Grand potential of free fermions on the square lattice with two types of bond at T = 1/2

The infinite square lattice has sites A and B in each cell (r₁,r₂). With a bare letter meaning cell 0, the bonds of type 1 are the translates of A–B, A–B(−1,0) and A–B(0,−1); those of type 2 are the translates of A–B(−1,−1). Spinless fermions hop with the one-particle matrix h, whose elements are −2 on type 1 and −1 on type 2, with site energies 1 measured from the chemical potential. With Boltzmann's constant 1, bound W = 1/2 − T ln 2 − Ω, where Ω is the grand potential per site.

Bounds are rounded outwards (lower ones down, upper ones up), and the gaps between them come from the printed numbers.

Over h's eigenvalues ε, Ω = ⟨ε⟩/2 − T⟨ln 2cosh(ε/2T)⟩. So W is the mean of g(x) = (1/2) ln cosh(√x) over the spectrum of x = h². As a sum of T ln(1 + x/ν²) over Matsubara frequencies ν, g has derivatives of alternating sign. The largest absolute row sum of h is 8, so x ≤ 64.

Summing the squares in a row of hᵏ gives the diagonal of h²ᵏ.
h²: 3×2² + 2×1² = 14; h⁴: 14² + 4×6² + 5×4² + 3×2² = 432; h⁶: 3×58² + 44² + 40² + 2×20² + 4×18² + 4×16² + 2×12² + 2×10² + 2×8² + 2×6² + 4² + 2² = 17456; h⁸: 432² + 4×264² + 3×216² + 2×200² + 168² + 2×136² + 2×80² + 4×64² + 4×52² + 4×48² + 2×40² + 2×32² + 4×24² + 3×16² + 8² + 2×4² = 808224.

For k = 0, 1, …, the moments mₖ = ⟨xᵏ⟩ begin 1, 14, 432, 17456, 808224, 40522944, 2137072896, 116590960640. The means of (64 − x)xᵏ begin 50, 464, 10192, 308960, 11203392, 456395520.

A Gauss, Radau or Lobatto rule replaces the spectrum by a few weighted nodes with the same moments up to order K, fixing none, one or both ends of x's range as nodes. The others are the roots of a polynomial that is orthogonal under the weight which vanishes at those ends. The rule integrates a Hermite interpolant of g, whose remainder has one sign, so rules with a node at 0 give lower bounds and the others upper bounds.
K = 1: Lobatto gives (25/32) g(0) + (7/32) g(64), so W ≥ 0.799.
   Gauss gives g(14), so W ≤ 1.525.
K = 2: Radau gives (59/108) g(0) + (49/108) g(216/7), so W ≥ 1.102.
   Radau gives (625/684) g(232/25) + (59/684) g(64) ≈ 1.0761 + 0.3151, so W ≤ 1.392.
K = 3: Lobatto gives 0.4512 g(0) + 0.5025 g(637/29) + 0.04627 g(64) ≈ 0 + 1.003 + 0.169, so W ≥ 1.172.
   Gauss, from the roots of 59x² − 2852x + 14440, gives 0.7760 g(5.746) + 0.2240 g(42.59) ≈ 0.6643 + 0.6533, so W ≤ 1.318.
K = 4: Radau, from the roots of 1805x² − 117942x + 1388776, gives 0.3725 g(0) + 0.5020 g(15.41) + 0.1255 g(49.93) ≈ 0 + 0.811 + 0.400, so W ≥ 1.211.
   Radau, from the roots of 9197x² − 334966x + 1233768, gives 0.6833 g(4.158) + 0.2871 g(32.26) + 0.02962 g(64) ≈ 0.466 + 0.716 + 0.108, so W ≤ 1.290.
K = 5: Lobatto, from the roots of 154221x² − 8005678x + 73158944, gives 0.32360 g(0) + 0.48189 g(11.838) + 0.17358 g(40.072) + 0.020931 g(64) ≈ 0 + 0.662 + 0.489 + 0.076, so W ≥ 1.227.
   Gauss, from the roots of 129337x³ − 10558234x² + 201368472x − 515708192, gives 0.59656 g(3.022) + 0.32357 g(24.29) + 0.079866 g(54.33) ≈ 0.321 + 0.685 + 0.267, so W ≤ 1.273.

Gaps are relative to the last row's midpoint, W ≈ 1.25, and some odd K are skipped.
K | W ≥ | W ≤ | gap/W
6 | 1.238 | 1.265 | 2.2%
7 | 1.243 | 1.259 | 1.3%
8 | 1.2463 | 1.2559 | 0.77%
10 | 1.2489 | 1.2526 | 0.30%
12 | 1.2498 | 1.2513 | 0.12%
14 | 1.25021 | 1.25076 | 0.044%
16 | 1.25035 | 1.25058 | 0.018%
18 | 1.250420 | 1.250511 | 0.0073%
20 | 1.250446 | 1.250485 | 0.0031%
These rules and 20 exact moments took 0.2 s. The high-temperature series begins 7/2 − 18 + 8728/45 − 286246/105 ≈ −2547, with growing terms. Over a range of T, K = 8 gives:
T | W ≥ | W ≤
2 | 0.698364 | 0.698366
1 | 1.01227 | 1.01277
1/2 | 1.2463 | 1.2559
1/4 | 1.378 | 1.412
1/8 | 1.445 | 1.498

The derivatives of ½√x tanh(√x/2T) and of √x alternate too. At K = 20, the first gives the energy −1.02055 ≤ ⟨H − μN⟩ ≤ −1.02022 per site, hence for the entropy s = (⟨H − μN⟩ − Ω)/T, 0.15293 ≤ s ≤ 0.15368. The second gives −1.060 ≤ Ω ≤ −1.042 at T = 0.